Effective mass along ∇x from the ground state's density, in a base-centred orthorhombic lattice with space group C222₁

In the infinite continuum, H = −∇² + (∇²√ρ)/√ρ has ground state √ρ, where

ρ = 1 + 0.5 C₁ + 0.7 C₂ − 0.5 C₃
C₁ = cos x cos y
C₂ = cos x sin y sin z
C₃ = sin x cos y cos z

The coordinates are the phases of the reciprocal basis vectors, in which ∇² = ∂x² + 0.75∂y² + 1.25∂z². For small k along ∇x the lowest band is φ|k|². Bound φ = m/m*, which is also a mean-field condensate's superfluid fraction at this density.

Bounds are rounded outwards (lower ones down, upper ones up). Percentages come from the printed numbers.

For periodic u, the state √ρ exp(iκ(x + u)) has energy κ²J, where J = ⟨ρ|∇(x + u)|²⟩ is a mean over the cell. The best u is exact to order κ², so φ = min J. Subdividing the cell proves 0.13 ≤ ρ ≤ 1.87, so φ ≥ 0.13. By Cauchy–Schwarz, any conserved current also gives a lower bound. A uniform one gives φ ≥ 1/⟨1/ρ⟩ ≥ 0.79, and straight streamlines (Leggett) the mean of each line's harmonic mean, φ ≥ 0.81. At fixed x, ρ averages to 1, so no u(x) improves on φ ≤ 1.

Any u has a residual r = ∇·ρ∇(x + u), and correcting it would lower J by exactly ⟨r (−∇·ρ∇)⁻¹ r⟩. Replacing ρ there by its extremes puts the minimum between J − R/0.13 and J − R/1.87, where R = ⟨r (−∇²)⁻¹ r⟩. These 14 waves are needed, with −∇²f = tf:

wave | t | mean square
f₁ = sin x cos y | 1.75 | 1/4
f₂ = cos x cos y cos z | 3 | 1/8
f₃ = sin x sin y sin z | 3 | 1/8
f₄ = cos z | 1.25 | 1/2
f₅ = sin 2x | 4 | 1/2
f₆ = cos 2y cos z | 4.25 | 1/4
f₇ = cos 2x cos z | 5.25 | 1/4
f₈ = sin 2x cos 2y | 7 | 1/4
f₉ = sin 2y sin 2z | 8 | 1/4
f₁₀ = cos 2x cos 2y cos z | 8.25 | 1/8
f₁₁ = sin 2x sin 2y sin z | 8.25 | 1/8
f₁₂ = sin 2x cos 2z | 9 | 1/4
f₁₃ = cos 2x sin 2y sin 2z | 12 | 1/8
f₁₄ = sin 2x cos 2y cos 2z | 12 | 1/8

∇x·∇C₁ = −f₁, ∇x·∇C₂ = −f₃ and ∇x·∇C₃ = f₂. So u = 0 has r = −0.5 f₁ − 0.5 f₂ − 0.7 f₃ and R = 0.5²×(1/4)/1.75 + 0.5²×(1/8)/3 + 0.7²×(1/8)/3 ≈ 0.06655, giving 0.488 ≤ φ ≤ 0.965, which gains nothing from below. Next vary u in f₁, f₂ and f₃.

−∇·(C₁∇f₁) = (1/2) f₅ + (7/8) f₈
−∇·(C₂∇f₁) = (7/8) f₁₁
−∇·(C₃∇f₁) = (3/8) f₆ − (1/2) f₇ − (7/8) f₁₀
−∇·(C₁∇f₂) = (5/16) f₄ + (11/16) f₆ + (13/16) f₇ + (19/16) f₁₀
−∇·(C₂∇f₂) = (1/2) f₉ + (3/4) f₁₃
−∇·(C₃∇f₂) = (1/4) f₅ + (7/16) f₈ + (9/16) f₁₂ + (3/4) f₁₄
−∇·(C₁∇f₃) = (19/16) f₁₁
−∇·(C₂∇f₃) = (1/4) f₅ − (7/16) f₈ − (9/16) f₁₂ + (3/4) f₁₄
−∇·(C₃∇f₃) = (1/2) f₉ − (3/4) f₁₃

With coefficients c₁, c₂ and c₃, J = 1 + 0.25 c₁ + 0.125 c₂ + 0.175 c₃ + 0.4375 c₁² + 0.375 c₂² + 0.375 c₃². Near its minimum, u = −0.29 f₁ − 0.17 f₂ − 0.23 f₃ has J ≈ 0.9335 and
r = 0.0075 f₁ + 0.01 f₂ − 0.01 f₃ + 0.0265625 f₄ + 0.0915 f₅ + 0.0040625 f₆ + 0.1415625 f₇ + 0.01925 f₈ + 0.002 f₉ + 0.2278125 f₁₀ + 0.3141875 f₁₁ − 0.138375 f₁₂ + 0.1755 f₁₃ + 0.057 f₁₄.
Then R ≈ 0.00548 (its largest parts being 27% from f₁₁, 19% from f₅ and 17% from f₇), so 0.891 ≤ φ ≤ 0.931. The best u has the symmetry of ∇x·∇ρ, and all such waves up to a cutoff give:

symmetrized waves in u | J ≤ | φ ≥ | φ ≤ | width/(1 − φ) | time
4 with t ≤ 3 | 0.934 | 0.893 | 0.931 | 52% | 1 ms
9 with t ≤ 6.75 | 0.932 | 0.904 | 0.930 | 35% | 2 ms
20 with t ≤ 11 | 0.9276 | 0.9209 | 0.9272 | 8.6% | 1 ms
46 with t ≤ 19 | 0.9268 | 0.9250 | 0.9267 | 2.3% | 3 ms
103 with t ≤ 32.75 | 0.92644 | 0.92623 | 0.92643 | 0.27% | 3 ms
235 with t ≤ 57 | 0.926399 | 0.926377 | 0.926397 | 0.027% | 11 ms
517 with t ≤ 96 | 0.9263936 | 0.9263920 | 0.9263935 | 0.0020% | 18 ms

So 1.0794548 ≤ m*/m ≤ 1.0794567. Second order in ρ − 1 gives 1 − 0.06655, which is provably too high, by about 9.6% of 1 − φ. Along ∇y, φ lies in [0.9449, 0.9450], so that direction is lighter. Along ∇z, φ lies in [0.9574, 0.9575], so that direction is lighter.

Changing the modulation gives:

ρ | second order | certified φ
1 + 0.25 C₁ + 0.35 C₂ − 0.25 C₃ | 0.9834 | [0.9830, 0.9831]
1 + 0.7 C₂ − 0.5 C₃ | 0.9692 | [0.9676, 0.9677]
1 + 0.5 C₁ − 0.5 C₃ | 0.9539 | [0.9507, 0.9508]
1 + 0.5 C₁ + 0.7 C₂ | 0.9439 | [0.9393, 0.9394]